A sum of squares for six Pauli strings on two qubits

Each site has a spin ½ with Pauli matrices X, Y, Z, and a string is a product of these. Enclose the lowest eigenvalue E₀ of
  (a) H = −2X₁ − 4X₁X₂ − X₁Z₂ − Z₁Z₂ + 4Y₁Z₂ − Z₁Y₂
  (b) H = 4X₁ + X₁X₂ − X₁Z₂ − Z₁Z₂ + 3Y₁Z₂ + 3Z₁Y₂
  (c) H = −X₁ + 2X₁X₂ + X₁Z₂ + Z₁Z₂ + 2Y₁Z₂ − 2Z₁Y₂

Bounds are rounded outwards (lower ones down, upper ones up). Unless stated otherwise, percentages come from the rounded numbers as printed.

(a) Giving each term its own lowest eigenvalue, E₀ ≥ −13. The aim is to write the energy as a constant plus squares A†A, whose means cannot be negative. In A†A, two strings with real coefficients leave a cross term only if they commute, and a relative factor i reverses that. Take
  A₁ = X₁ + Y₁ + 4iZ₁Z₂ + 4iY₁Y₂
    A₁†A₁ = 34 + 8Y₁Z₂ − 8Z₁Y₂ − 8X₁Z₂ − 32X₁X₂
  A₂ = 1 − 4Z₁Z₂ + 3iX₁ + 2iY₁Z₂
    A₂†A₂ = 30 − 8Z₁Z₂ − 16X₁ + 24Y₁Z₂
Let W = A₁†A₁ + A₂†A₂, and compare it with the energy term by term:
operator | coefficient in W | in 8H
X₁ | −16 | −16
X₁X₂ | −32 | −32
X₁Z₂ | −8 | −8
Z₁Z₂ | −8 | −8
Y₁Z₂ | 8 + 24 = 32 | 32
Z₁Y₂ | −8 | −8
1 | 34 + 30 = 64 | 0
So 8H = W − 64. As ⟨W⟩ ≥ 0, E₀ ≥ −8.

For an upper bound, take the state (unnormalized, with Z = 1 on ↑):
  7|↑↑⟩ + (2 − 4i)|↑↓⟩ + (3 − 4i)|↓↑⟩ + 6|↓↓⟩ on sites 1 and 2, with ⟨X₁⟩ = 33/65, ⟨X₁X₂⟩ = 64/65, ⟨X₁Z₂⟩ = 9/65, ⟨Y₁Z₂⟩ = ⟨Z₁Y₂⟩ = −4/5, ⟨Z₁Z₂⟩ = 4/13
This gives ⟨H⟩ = −2·(33/65) − 4·(64/65) − 9/65 − 4/13 + 4·(−4/5) + 4/5 = −39/5 = −7.8.

Hence −8 ≤ E₀ ≤ −7.8, a gap of 2.6% of the trial energy's depth below the spectrum's mean (at 0). Numerically (uncertified) E₀ ≈ −7.8204, so the lower bound has 90% of the slack. Of the unrounded lower bound's slack in the ground state, in shares rounded to add up, the squares in turn hold 87%, 13%.

(b) Term by term, E₀ ≥ −13. Take
  A₁ = 3 + 2X₁X₂ + 6Z₁Y₂ − iX₂ + 4iY₁Y₂
    A₁†A₁ = 66 + 12X₁X₂ + 36Z₁Y₂ + 24Y₁Z₂ + 48X₁ − 12Z₁Z₂
  A₂ = 2X₂ + 2iZ₁X₂ − 3iY₁Y₂
    A₂†A₂ = 17 + 12Y₁Z₂ − 12X₁Z₂
Let W = A₁†A₁ + A₂†A₂:
operator | in W | in 12H
X₁ | 48 | 48
X₁X₂ | 12 | 12
X₁Z₂ | −12 | −12
Z₁Z₂ | −12 | −12
Y₁Z₂ | 24 + 12 = 36 | 36
Z₁Y₂ | 36 | 36
1 | 66 + 17 = 83 | 0
So 12H = W − 83. Thus E₀ ≥ −83/12 ≥ −6.9167.

For an upper bound, take the state:
  (2 − 2i)|↑↑⟩ + (−5 − 3i)|↑↓⟩ + (−1 − 2i)|↓↑⟩ + 7|↓↓⟩ on sites 1 and 2, with ⟨X₁⟩ = −11/16, ⟨X₁X₂⟩ = 25/48, ⟨X₁Z₂⟩ = 37/48, ⟨Y₁Z₂⟩ = −9/16, ⟨Z₁Y₂⟩ = −5/8, ⟨Z₁Z₂⟩ = 3/16
This gives ⟨H⟩ = 4·(−11/16) + 25/48 − 37/48 − 3/16 + 3·(−9/16) + 3·(−5/8) = −27/4 = −6.75.

Hence −6.9167 ≤ E₀ ≤ −6.75, a gap of 2.5% of the trial energy's depth below the spectrum's mean (at 0). Numerically E₀ ≈ −6.7653, so the lower bound has 91% of the slack. The squares hold 57%, 43%.

(c) Term by term, E₀ ≥ −9. Take
  A₁ = Y₂ + 8iX₁ − iY₁ + 8iX₂
    A₁†A₁ = 130 + 16Z₂ + 128X₁X₂ − 16Y₁X₂
  A₂ = 3Y₂ − 2iX₂ + 9iX₁X₂ + 8iZ₁Y₂ − 2iY₁Y₂
    A₂†A₂ = 162 − 12Z₂ + 54X₁Z₂ − 36X₁ + 36Z₁Z₂ + 144Y₁Z₂
  A₃ = 9X₁X₂ − 8Y₁Z₂ − 2X₂ − iY₂ − 2Y₁Y₂
    A₃†A₃ = 154 − 144Z₁Y₂ − 36X₁ + 18X₁Z₂ + 36Z₁Z₂ + 16Y₁X₂ − 4Z₂
Let W = A₁†A₁ + A₂†A₂ + A₃†A₃:
operator | in W | in 72H
X₁ | −36 − 36 = −72 | −72
X₁X₂ | 128 | 144
X₁Z₂ | 54 + 18 = 72 | 72
Z₁Z₂ | 36 + 36 = 72 | 72
Y₁Z₂ | 144 | 144
Z₁Y₂ | −144 | −144
Z₂ | 16 − 12 − 4 = 0 | 0
Y₁X₂ | −16 + 16 = 0 | 0
1 | 130 + 162 + 154 = 446 | 0
So 72H = W − 446 + 16X₁X₂. As ⟨W⟩ ≥ 0 and no string's mean exceeds 1 in size, E₀ ≥ (−446 − 16)/72 = −77/12 ≥ −6.4167.

For an upper bound, take the state:
  (1 + 4i)|↑↑⟩ − 6|↑↓⟩ + (5 − i)|↓↑⟩ + (−2 − 4i)|↓↓⟩ on sites 1 and 2, with ⟨X₁⟩ = 26/99, ⟨X₁X₂⟩ = −32/33, ⟨X₁Z₂⟩ = −2/9, ⟨Y₁Z₂⟩ = −10/11, ⟨Z₁Y₂⟩ = 92/99, ⟨Z₁Z₂⟩ = −25/99
This gives ⟨H⟩ = −26/99 + 2·(−32/33) − 2/9 − 25/99 + 2·(−10/11) − 2·(92/99) = −629/99 ≤ −6.3535.

Hence −6.4167 ≤ E₀ ≤ −6.3535, a gap of 0.99% of the trial energy's depth below the spectrum's mean (at 0). Numerically E₀ ≈ −6.3657, so the lower bound has 81% of the slack. The squares hold 24%, 35%, 28%, and the leftover terms 13%.